Random springs in a harmonic hexagonal diamond lattice: the zero-point energy

Atoms of mass 1 on the infinite hexagonal diamond lattice (puckered honeycomb layers, joined by axial bonds) have one displacement x each. A site has 3 layer bonds and 1 axial bond. A bond costs ½K(x_i − x_j)², with K = 1 (layer) and 2 (axial), and each site has a tether x². Independently, with probability 1/2, each bond has its stiffness multiplied by 1/9.
Bound the quantum ground-state energy per atom, e, with ħ = 1.

Bounds and ranges, including those in percent, are rounded outwards (lower ends down, upper ends up). Gaps and other percentages come from the printed bounds.

Let ξ = 1 or 1/9 be the factor on a bond's stiffness, so that ξ_k = ⟨ξᵏ⟩ = 5/9, 41/81, 365/729, 3281/6561. With D the force-constant matrix in mass-weighted coordinates, e = ½ tr √D per atom. This is 1.297215 to 1.297216 if every ξ = 1, and 0.797974 to 0.797975 if every ξ = 1/9. It is jointly concave in the ξ's and, as a trace norm, jointly convex in their square roots. By Jensen's inequality, the uniform crystal with ξ = 5/9 gives e ≤ 1.0793, and that with ξ = 4/9 = ⟨√ξ⟩² gives e ≥ 1.0170. Raising one ξ lowers D^(−1/2), and with it the slope of e in any other, so e is also concave in the probability. Two pure domains thus give e ≥ 1/2 × 1.297215 + 1/2 × 0.797974 ≥ 1.0475.

At most μ₀ = 1 mode per atom can have ω > 0. The moments μ_k = tr Dᵏ per atom are sums over closed walks on the springs. Staying on one has the weight K(1/m_i + 1/m_j), and stepping to another at the same atom ±K/m (a tether is a spring with one end fixed). Using one bond j times brings a factor ξ_j:
μ₁ = 2 + 5ξ₁ = 43/9
μ₂ = 4 + 20ξ₁ + 14ξ₂ + 18ξ₁² = 2248/81
μ₃ = 8 + 60ξ₁ + 84ξ₂ + 108ξ₁² + 44ξ₃ + 144ξ₁ξ₂ + 42ξ₁³ = 136258/729
μ₄ = 16 + 160ξ₁ + 336ξ₂ + 432ξ₁² + 352ξ₃ + 1152ξ₁ξ₂ + 336ξ₁³ + 152ξ₄ + 576ξ₁ξ₃ + 270ξ₂² + 708ξ₁²ξ₂ + 48ξ₁⁴ = 9098074/6561

Now 2e sums ω over the modes, and μ_k sums ω²ᵏ. By Hölder's inequality, e ≤ ½√(μ₀μ₁) ≤ 1.0930 and e ≥ ½√(μ₁³/μ₂) ≥ 0.9911. Polynomials that are nonnegative for ω ≥ 0 and have no odd power beyond ω, summed over the modes, do better:
(ω − 2)²(ω − 3)²(ω² + 10ω + 31) = ω⁶ − 32ω⁴ + 583ω² − 1500ω + 1116 ≥ 0, so 3000e ≤ 1116μ₀ + 583μ₁ − 32μ₂ + μ₃, or e ≤ 1.0668.
ω(ω − 2)²(ω − 3)²(31ω³ + 310ω² + 1111ω + 1500) = 31ω⁸ − 842ω⁶ + 8623ω⁴ − 50004ω² + 54000ω ≥ 0, so 108000e ≥ 50004μ₁ − 8623μ₂ + 842μ₃ − 31μ₄, or e ≥ 1.0554.

Such polynomials with n double roots need the moments up to μ_2n, and the best roots are Gauss nodes. The moments are exact, from an expansion in the fluctuations of ξ with the listed number of terms.
n | μ_2n/μ_(2n−1) | terms | e ≥ | e ≤ | gap/upper bound | seconds from n − 1 to n
2 | 7.42 | 115 | 1.0573 | 1.0658 | 0.80% | 0.001
3 | 8.20 | 924 | 1.06371 | 1.06469 | 0.092% | 0.003
4 | 8.59 | 7109 | 1.064488 | 1.064600 | 0.011% | 0.01
5 | 8.83 | 53898 | 1.064577 | 1.064593 | 0.0015% | 0.2
6 | 9.01 | 404430 | 1.064589 | 1.064592 | 0.00028% | 2
In all, 1.064589 ≤ e ≤ 1.064592.

The random mixture lies 1.622% to 1.623% above two pure domains. At other probabilities, with n = 6:
probability | μ₁ | μ₂ | e ≥ | e ≤ | excess over domains
0.1 | 59/9 | 49.782 | 1.253135 | 1.253139 | 0.468% to 0.469%
0.25 | 53/9 | 3320/81 | 1.184806 | 1.184809 | 1.057% to 1.059%
0.75 | 11/3 | 440/27 | 0.935834 | 0.935837 | 1.414% to 1.415%
0.9 | 3 | 2312/225 | 0.854239 | 0.854240 | 0.747% to 0.748%